³⁸K in the s1/2–d3/2–f7/2 shell model with pairing and quadrupole forces

³⁸K is modelled as five protons and five neutrons outside an inert ²⁸Si core, in the finite basis of the orbits 1s1/2, 0d3/2 and 0f7/2 at ε = 0, 1.3 and 3.6 MeV. They interact only through isovector pairing of time-reversed states, with G = 0.4 MeV (so that a J = 0 pair in one orbit gains (j + ½)G), and the force −0.12 MeV·(r₁r₂/b²)² P₂(cos θ₁₂) between distinct nucleons, for oscillator orbitals of length b. Bound the ground-state energy E, the lowest of 321,802 levels.

Bounds are rounded outwards (lower ones down, upper ones up). Gaps come from the printed numbers, and each set of other percentages is rounded to sum to 100%, counting any unlisted rest.

Some diagonal elements of the interaction V, in MeV:
d3/2–d3/2, J = 0…3: −1.09, −0.06, 0.18, −0.06
d3/2–f7/2, J = 2…5: −0.27, 0.09, 0.23, −0.13 (T = 0) and −0.27, 0.09, 0.23, −0.13 (T = 1)
f7/2–f7/2, J = 0…7: −2.18, −0.47, −0.27, −0.03, 0.19, 0.30, 0.19, −0.27
Between J = 0 pairs in s1/2, d3/2, f7/2, V ≈ [−0.40, −0.91, −0.80; −0.91, −1.09, −1.13; −0.80, −1.13, −2.18].

Average over all determinants of protons (s1/2)² (d3/2)³, neutrons (s1/2)² (d3/2)³. Pair counts times means of the unrounded V, isospin 0 then 1, are 3·0 + 3·(−0.400) for s1/2–s1/2, 6·(−0.120) + 18·0.120 for s1/2–d3/2 and 5.625·(−0.059) + 9.375·(−0.035) for d3/2–d3/2. With Σε = 7.8, this centroid gives E ≤ 7.38.

H is the sum over 45 pairs of V + (ε₁ + ε₂)/9, whose lowest eigenvalues, with their (J, T), are at least −2.841 (0⁺, 1), −0.328 (1⁺, 0), −0.079 (0⁺, 1), −0.015 (1⁺, 0) and 0.096 (2⁺, 0). So E ≥ 45·(−2.841) ≥ −127.85. By Yang's bound one pair state holds at most 10·20/(2·28) = 25/7 pairs, so filling the multiplets gives E ≥ (75/7)·(−2.841) + (75/7)·(−0.328) + (75/7)·(−0.079) + (75/7)·(−0.015) + (15/7)·0.096 ≥ −34.76.

Minimizing ⟨H⟩ over two-body density matrices that obey necessary conditions gives a lower bound. Coupled to good angular momentum, the matrix has 47 entries. D, Q and G require ⟨O†O⟩ ≥ 0 for O = aa, a†a† and a†a, and T1 and T2 require ⟨O†O + OO†⟩ ≥ 0 for a†a†a† and a†a†a, in blocks labelled by the rank, parity and isospin of O. Where a row's optimum clearly violates a block not yet imposed, one is named.
conditions | blocks, largest size | E ≥ | gap | violated eigenvalue | time
D | 18, 4 | −127.83 | 3625% | G(1⁺, 0): −3.9 | 10 ms
DQ | 36, 4 | −127.83 | 3625% | G(1⁺, 0): −3.9 | 30 ms
DG | 42, 5 | −0.30 | 112% | T2(1/2⁺, 1/2): −0.15 | 30 ms
DQG | 60, 5 | −0.30 | 112% | T2(1/2⁺, 1/2): −0.15 | 40 ms
+T1 | 93, 13 | −0.05 | 105% | T2(3/2⁺, 1/2): −0.11 | 80 ms
+T2 | 132, 38 | 2.21 | 42% | – | 0.3 s
From above, Hartree–Fock (0.1 s) gives 7.17 and diagonalization in the better parity sector (160,958 states, 9 s) gives 3.75. So 2.21 ≤ E ≤ 3.75 MeV, with the lower bound from the +T2 row, whose own certificate isn't printed. Gaps to that upper bound are shares of 3.63 MeV, the trial state's gain below the centroid.

In the trial state, the DQG certificate's squares make up its gap of 4.05 MeV (G 59%, D 41%). Of its 24 G blocks, these matter most. Listed, from unrounded values, are the lowest eigenvalue at the DQ optimum, the MeV lost if the block is dropped, its squares' value in the trial state, and the main transitions in its leading square.
block | eigenvalue | loss | value | transitions
(0⁺, 1) | 1.18 | 4.5 | 0.62 | 51% f7/2→f7/2, 30% d3/2→d3/2, 19% s1/2→s1/2
(1⁺, 0) | −3.87 | 3.7 | 0.08 | 31% d3/2→s1/2, 20% s1/2→s1/2, 18% d3/2→d3/2
(3⁻, 0) | −3.01 | 1.1 | 0.22 | 66% f7/2→s1/2, 27% f7/2→d3/2, 5% s1/2→f7/2
(4⁻, 0) | −3.01 | 0.88 | 0.28 | 79% f7/2→s1/2, 11% s1/2→f7/2, 10% f7/2→d3/2
(2⁻, 0) | −2.80 | 0.71 | 0.08 | 80% f7/2→d3/2, 20% d3/2→f7/2
(3⁺, 0) | −3.34 | 0.70 | 0.08 | 98% f7/2→f7/2
(5⁻, 0) | −2.80 | 0.64 | 0.19 | 75% f7/2→d3/2, 25% d3/2→f7/2
(7⁺, 0) | −2.36 | 0.44 | 0.03 | 100% f7/2→f7/2

The orbits' occupations (uncertified), and the number of pairs in the fullest J = 0 isotriplet, with I the total spin:
optimum | s1/2 | d3/2 | f7/2 | pairs | ⟨I²⟩
DQ | 1.93 | 3.34 | 4.73 | 45.00 | −707.6
DQG | 2.73 | 3.64 | 3.63 | 4.03 | 0.0
+T1 | 2.94 | 3.79 | 3.27 | 3.97 | 0.0
+T2 | 3.40 | 4.32 | 2.28 | 3.55 | 1.4
Hartree–Fock | 3.99 | 6.01 | 0 | 2.99 | 6.0
diagonalization | 3.53 | 4.75 | 1.72 | 3.38 | 0.0

With ⟨H⟩ ≤ 3.75 added, the last rung proves that the lowest state has, on average, 1.98 to 4.00 nucleons in s1/2, 2.47 to 6.33 in d3/2 and 0.48 to 4.24 in f7/2.